Energy bounds for the spin-½ Heisenberg chain with bonds from the substitution A → AB, B → AAB

An infinite chain has spins Sₙ of length ½ (ħ = 1). A bond of type A adds 0.5 Sₙ·Sₙ₊₁ to H, and one of type B adds Sₙ·Sₙ₊₁. The letters are those of the infinite word that A → AB, B → AAB generates. Bound the ground-state energy per site, e.

Bounds are rounded outwards (lower ones down, upper ones up). Gaps come from the printed bounds.

The word begins ABAABABABAABABAABABAABAB. The letter counts transform by [[1, 2], [1, 1]], with leading eigenvalue 1 + √2, so A and B have frequencies 2 − √2 and −1 + √2. Counting longer words in the substituted ones gives theirs likewise. Share each term equally among the windows of three spins that hold it. H is the sum of the windows' operators, so e is at least the mean of their lowest levels.

bonds | frequency | operator | lowest level
AA | 3 − 2√2 | 0.25 S₁·S₂ + 0.25 S₂·S₃ | −0.25
AB | −1 + √2 | 0.25 S₁·S₂ + 0.5 S₂·S₃ | −(3 + 2√3)/16 ≈ −0.4040
BA | −1 + √2 | 0.5 S₁·S₂ + 0.25 S₂·S₃ | −(3 + 2√3)/16 ≈ −0.4040

So e ≥ −0.3776.

On four spins equal shares give −0.3944. Shares may depend on the word, if they still add up along the chain. These optimized and rounded ones do better:

bonds | frequency | operator | lowest level
AAB | 3 − 2√2 | 0.5 S₂·S₃ + 0.5 S₃·S₄ | −0.5
ABA | −1 + √2 | 0 | 0
BAA | 3 − 2√2 | 0.5 S₁·S₂ + 0.5 S₂·S₃ | −0.5
BAB | −4 + 3√2 | 0.5 S₁·S₂ + 0.5 S₂·S₃ + 0.5 S₃·S₄ | −(3 + 2√3)/8 ≈ −0.8080

So e ≥ −0.3677.

On five spins equal shares give −0.3673. These optimized and rounded ones do better:

bonds | frequency | operator | lowest level
AABA | 3 − 2√2 | 0.05 S₁·S₂ + 0.15 S₂·S₃ + 0.3 S₃·S₄ + 0.1 S₄·S₅ | −0.29082
ABAA | 3 − 2√2 | 0.1 S₁·S₂ + 0.3 S₂·S₃ + 0.15 S₃·S₄ + 0.05 S₄·S₅ | −0.29082
ABAB | −4 + 3√2 | 0.1 S₁·S₂ + 0.4 S₂·S₃ + 0.15 S₃·S₄ + 0.1 S₄·S₅ | −(11 + 2√103)/80 ≈ −0.39122
BAAB | 3 − 2√2 | 0.2 S₁·S₂ + 0.2 S₂·S₃ + 0.2 S₃·S₄ + 0.2 S₄·S₅ | −0.38558
BABA | −4 + 3√2 | 0.1 S₁·S₂ + 0.15 S₂·S₃ + 0.4 S₃·S₄ + 0.1 S₄·S₅ | −(11 + 2√103)/80 ≈ −0.39122

So e ≥ −0.3559.

From above, cut the chain into blocks in symmetrized ground states, so that cut bonds average to zero. For example, open blocks have ground energies −0.375 for A, −0.750 for B, −1.161 for AAB, −1.000 for ABA and −1.526 for BAB. Optimized cuts give e ≤ −0.310 for blocks of up to 2 spins, −0.323 for 4, −0.331 for 6, −0.3343 for 8, −0.3361 for 10, −0.3372 for 12 and −0.3375 for 14. With up to six, the main blocks are ABABA (43% of the spins), BABAB (42%) and BABA (15%). After 8 substitutions A and B become blocks of 985 and 1393 spins that tile the chain with the frequencies of A and B. On them, matrix-product states of bond dimension 16 have energies of at most −335.18 and −474.16, so the mean energy over the mean length gives e ≤ −0.3403.

In the optimized lower bounds below, each window may pass to the next any operator on their common spins, which can beat the shares printed above. A gap is the distance to −0.3403, as a fraction of |e| ≈ 0.3403.

spins | words | equal shares | gap | optimized | gap | time
3 | 3 | −0.3776 | 11% | −0.3776 | 11% | 0.08 s
4 | 4 | −0.3944 | 16% | −0.3677 | 8.1% | 0.2 s
5 | 5 | −0.3673 | 7.9% | −0.3552 | 4.4% | 0.2 s
6 | 6 | −0.372 | 9.3% | −0.3460 | 1.7% | 0.4 s
7 | 7 | −0.362 | 6.4% | −0.3445 | 1.2% | 0.7 s
8 | 8 | −0.363 | 6.7% | −0.3431 | 0.82% | 2 s

Hence −0.3431 ≤ e ≤ −0.3403. The lower bound comes from the optimized windows of eight spins in this table, by a separate certificate that is not printed.